The second [3,1]Pᵉ level of four electrons on a many-valley donor of charge 17, from its neighbours in Z

In an isotropic effective-mass model, four electrons with spin and valley labels are bound to a fixed charge Z = 17. In the continuum and in effective hartree, H = Σᵢ(pᵢ²/2 − 17/rᵢ) + Σᵢ<ⱼ 1/rᵢⱼ. The sector [3,1]Pᵉ has an orbital function of Young symmetry [3,1] (three electrons can share an orbital, but not four), L = 1 and even parity, with multiplets at E₁ ≤ E₂ ≤ …. Separate calculations give lower bounds on Y = E₁ + E₂ for two other values of the attracting charge Z, and for each two orthonormal trial states whose sums have kinetic energy at most T, ⟨Σ1/rᵢ⟩ at least A and repulsion at most B:
Z | Y ≥ | T | A | B
10 | −213.6648 | 213.6092 | 45.4143 | 26.9256
18 | −732.5583 | 732.4800 | 84.3032 | 52.5001
For Z = 17 it's also known that −332.3556 ≤ E₁ ≤ −332.3096.
What do these prove about E₂ at Z = 17, with no new integrals?

Bounds are rounded outwards (lower ones down, upper ones up), with square roots rounded up and Y/Z² down. Gaps come from the printed bounds.

E₂ isn't a minimum over states, but by Ky Fan's principle Y is a minimum over orthonormal pairs (in one component of each multiplet), so each row gives an upper bound T − 17A + B. Shrinking all lengths by s makes that s²T − s(17A − B), whose least value is −(17A − B)²/(4T).
From Z = 10: 17A − B = 745.1175, so Y ≤ −531.5083 as it stands, and Y ≤ −649.7848 at s ≈ 1.7441.
From Z = 18: 17A − B = 1380.6543, so Y ≤ −648.1743 as it stands, and Y ≤ −650.6001 at s ≈ 0.9425.

Without repulsion the sector begins with 1s²2p² at −361.25; 1s²2p3p (two levels) at −341.1806, so Y ≥ −(175/72)Z² ≥ −702.4306. Gaps below are measured from −650.6001, relative to the 51.8305 between these two.

1. In lengths 1/Z, H/Z² has a unit attracting charge and a positive repulsion of strength 1/Z. So Y/Z² can only rise as Z falls, and Y ≥ (17/18)² × (−732.5583) ≥ −653.4240, a gap of 5.4%.
2. A minimum of linear functions of Z is concave, and lies above its chords. As 17 = (1/8)·10 + (7/8)·18, Y ≥ (1/8)(−213.6648) + (7/8)(−732.5583) ≥ −667.6967, a gap of 33%. Even −(175/72)Z² alone would lose (175/72) × 7 × 1 = 17.0 to this chord, against the 17.1 lost here.
3. Likewise Y/Z² is concave in 1/Z. As 1/17 = (5/68)/10 + (63/68)/18, Y ≥ 289[(5/68)(−2.1366480) + (63/68)(−2.2609825)] ≥ −650.7819, a gap of 0.35%.
4. By the dilation above, √(−Y) is a maximum of the linear functions (ZA − B)/(2√T), so it's convex in Z. Then √(−Y) ≤ (1/8) × 14.617278 + (7/8) × 27.065815, and Y ≥ −650.7473, a gap of 0.28%.
5. Its slope never exceeds the limit √(175/72), so Z = 10 alone gives √(−Y) ≤ 14.617278 + 7 × 1.559024, and Y ≥ −651.8037, a gap of 2.3%.

Thus −650.7473 ≤ Y ≤ −650.6001, by step 4. Subtracting the opposite bounds on E₁ gives −318.4377 ≤ E₂ ≤ −318.2445, and E₂ − E₁ ≥ 13.8719. Uncertified, an interpolation of separate variational energies at Z = 4, 6, 10 and 18 gives Y ≈ −650.6067, and step 4 with those energies as inputs gives −650.6700. So of the gap of 0.1472, about 0.0066 is in the borrowed trial states, 0.0633 in the chord and 0.0773 in the given lower bounds.